The spectral gap from a supersymmetric partner

(a) On the line let W = 3x³/2 − (1/4)x|x| − x and H₋ = −d²/dx² + W² − W′. Its gap Δ is the slowest relaxation rate of the diffusion dX = −2W(X)dt + √2·dB. Bound Δ.
(b) As in (a), with W = 2x³ − (1/4)x|x| − x.
(c) As in (a), with W = 3x³ − (1/4)x|x| − x.

Bounds are rounded outwards (lower ones down, upper ones up). Percentages come from the rounded numbers as printed.

(a) With Q = d/dx + W, H₋ = Q†Q annihilates the normalizable exp(−∫W). QQ† has the same spectrum without that zero, so Δ is the lowest level of H = QQ† = −d²/dx² + V, with V = W² + W′. V and its ground state are even, so only x > 0 is written. For x > 0, V = 9x⁶/4 − 3x⁵/4 − 47x⁴/16 + x³/2 + 11x²/2 − x/2 − 1.

The Bakry–Émery bound Δ ≥ inf 2W′ says nothing, as 2W′ = 9x² − x − 2 gets down to about −2.0.

For real w(x), integrating ‖ψ′ + wψ‖² by parts gives H = A†A + U, with A = d/dx + w and U = V + w′ − w² (w(0) = 0 leaves no boundary term). As A†A ≥ 0, Δ ≥ inf U, and a number lies under U if the difference can be written with no negative term.

With w = ax, U = 9x⁶/4 − 3x⁵/4 − 47x⁴/16 + x³/2 + (11/2 − a²)x² − x/2 + a − 1, and inf U is largest near a = 2.00. For w = 199x/100,
  w′ = 199/100 and w² = 39601x²/10000
  U = 9x⁶/4 − 3x⁵/4 − 47x⁴/16 + x³/2 + 15399x²/10000 − x/2 + 99/100
  U − 949/1000 = (x − 1/6)²[(x − 5/6)²(9x²/4 + 15x/4 + 11/16) + (x − 47/48)² + 17429/864000] + (53/270000)(x − 5/3)² ≥ 0
so Δ ≥ 949/1000 = 0.949.

No orthogonality is needed for an upper bound on the partner. The state ψ = e^(−a²x²/2) has ⟨xⁿ⁺²⟩/⟨xⁿ⟩ = (n + 1)/(2a²) and ⟨x⟩ = 1/(√π·a), and kinetic energy a²/2. So ⟨H⟩ = a²/2 + 135/(32a⁶) − 3/(2√π·a⁵) − 141/(64a⁴) + 1/(2√π·a³) + 11/(4a²) − 1/(2√π·a) − 1, which has a minimum near a = 1.52, and a = 3/2 gives Δ ≤ 9/8 + 10/27 − 16/(81√π) − 47/108 + 4/(27√π) + 11/9 − 1/(3√π) − 1 < 1.067.

So 0.949 ≤ Δ ≤ 1.067, a gap of 11% of Δ itself. Numerically (uncertified) Δ ≈ 1.0468. On the same scale the lower bound misses it by 9.3%, and the upper by 1.9%.

(b) For x > 0, V = 4x⁶ − x⁵ − 63x⁴/16 + x³/2 + 7x² − x/2 − 1.

The Bakry–Émery bound Δ ≥ inf 2W′ says nothing, as 2W′ = 12x² − x − 2 gets down to about −2.0.

With w = ax, U = 4x⁶ − x⁵ − 63x⁴/16 + x³/2 + (7 − a²)x² − x/2 + a − 1, and inf U is largest near a = 2.32. For w = 231x/100,
  w′ = 231/100 and w² = 53361x²/10000
  U = 4x⁶ − x⁵ − 63x⁴/16 + x³/2 + 16639x²/10000 − x/2 + 131/100
  U − 63/50 = (x − 3/4)²[(x − 1/5)²(4x² + 160x/27 + 20/9) + 84008x³/151875 + 17717x²/16875] + 18367x⁵/151875 + 56173x⁴/810000 ≥ 0
so Δ ≥ 63/50 = 1.26.

The state ψ = e^(−a²x²/2) has ⟨xⁿ⁺²⟩/⟨xⁿ⟩ = (n + 1)/(2a²) and ⟨x⟩ = 1/(√π·a), and kinetic energy a²/2. So ⟨H⟩ = a²/2 + 15/(2a⁶) − 2/(√π·a⁵) − 189/(64a⁴) + 1/(2√π·a³) + 7/(2a²) − 1/(2√π·a) − 1, which has a minimum near a = 1.65, and a = 5/3 gives Δ ≤ 25/18 + 2187/6250 − 486/(3125√π) − 15309/40000 + 27/(250√π) + 63/50 − 3/(10√π) − 1 < 1.421.

So 1.260 ≤ Δ ≤ 1.421, a gap of 12% of Δ itself. Numerically (uncertified) Δ ≈ 1.3961. On the same scale the lower bound misses it by 9.7%, and the upper by 1.8%.

(c) For x > 0, V = 9x⁶ − 3x⁵/2 − 95x⁴/16 + x³/2 + 10x² − x/2 − 1.

The Bakry–Émery bound Δ ≥ inf 2W′ says nothing, as 2W′ = 18x² − x − 2 gets down to about −2.0.

With w = ax, U = 9x⁶ − 3x⁵/2 − 95x⁴/16 + x³/2 + (10 − a²)x² − x/2 + a − 1, and inf U is largest near a = 2.88. For w = 57x/20,
  w′ = 57/20 and w² = 3249x²/400
  U = 9x⁶ − 3x⁵/2 − 95x⁴/16 + x³/2 + 751x²/400 − x/2 + 37/20
  U − 9/5 = (x − 3/5)²[(125/81)(x − 3/10)² + 9x⁴ + 93x³/10 + 259x²/1296] + 431x⁴/1800 + 4579x³/27000 ≥ 0
so Δ ≥ 9/5 = 1.8.

The state ψ = e^(−a²x²/2) has ⟨xⁿ⁺²⟩/⟨xⁿ⟩ = (n + 1)/(2a²) and ⟨x⟩ = 1/(√π·a), and kinetic energy a²/2. So ⟨H⟩ = a²/2 + 135/(8a⁶) − 3/(√π·a⁵) − 285/(64a⁴) + 1/(2√π·a³) + 5/a² − 1/(2√π·a) − 1, which has a minimum near a = 1.86, and a = 15/8 gives Δ ≤ 225/128 + 32768/84375 − 32768/(253125√π) − 1216/3375 + 256/(3375√π) + 64/45 − 4/(15√π) − 1 < 2.028.

So 1.800 ≤ Δ ≤ 2.028, a gap of 11% of Δ itself. Numerically (uncertified) Δ ≈ 1.9955. On the same scale the lower bound misses it by 9.8%, and the upper by 1.6%.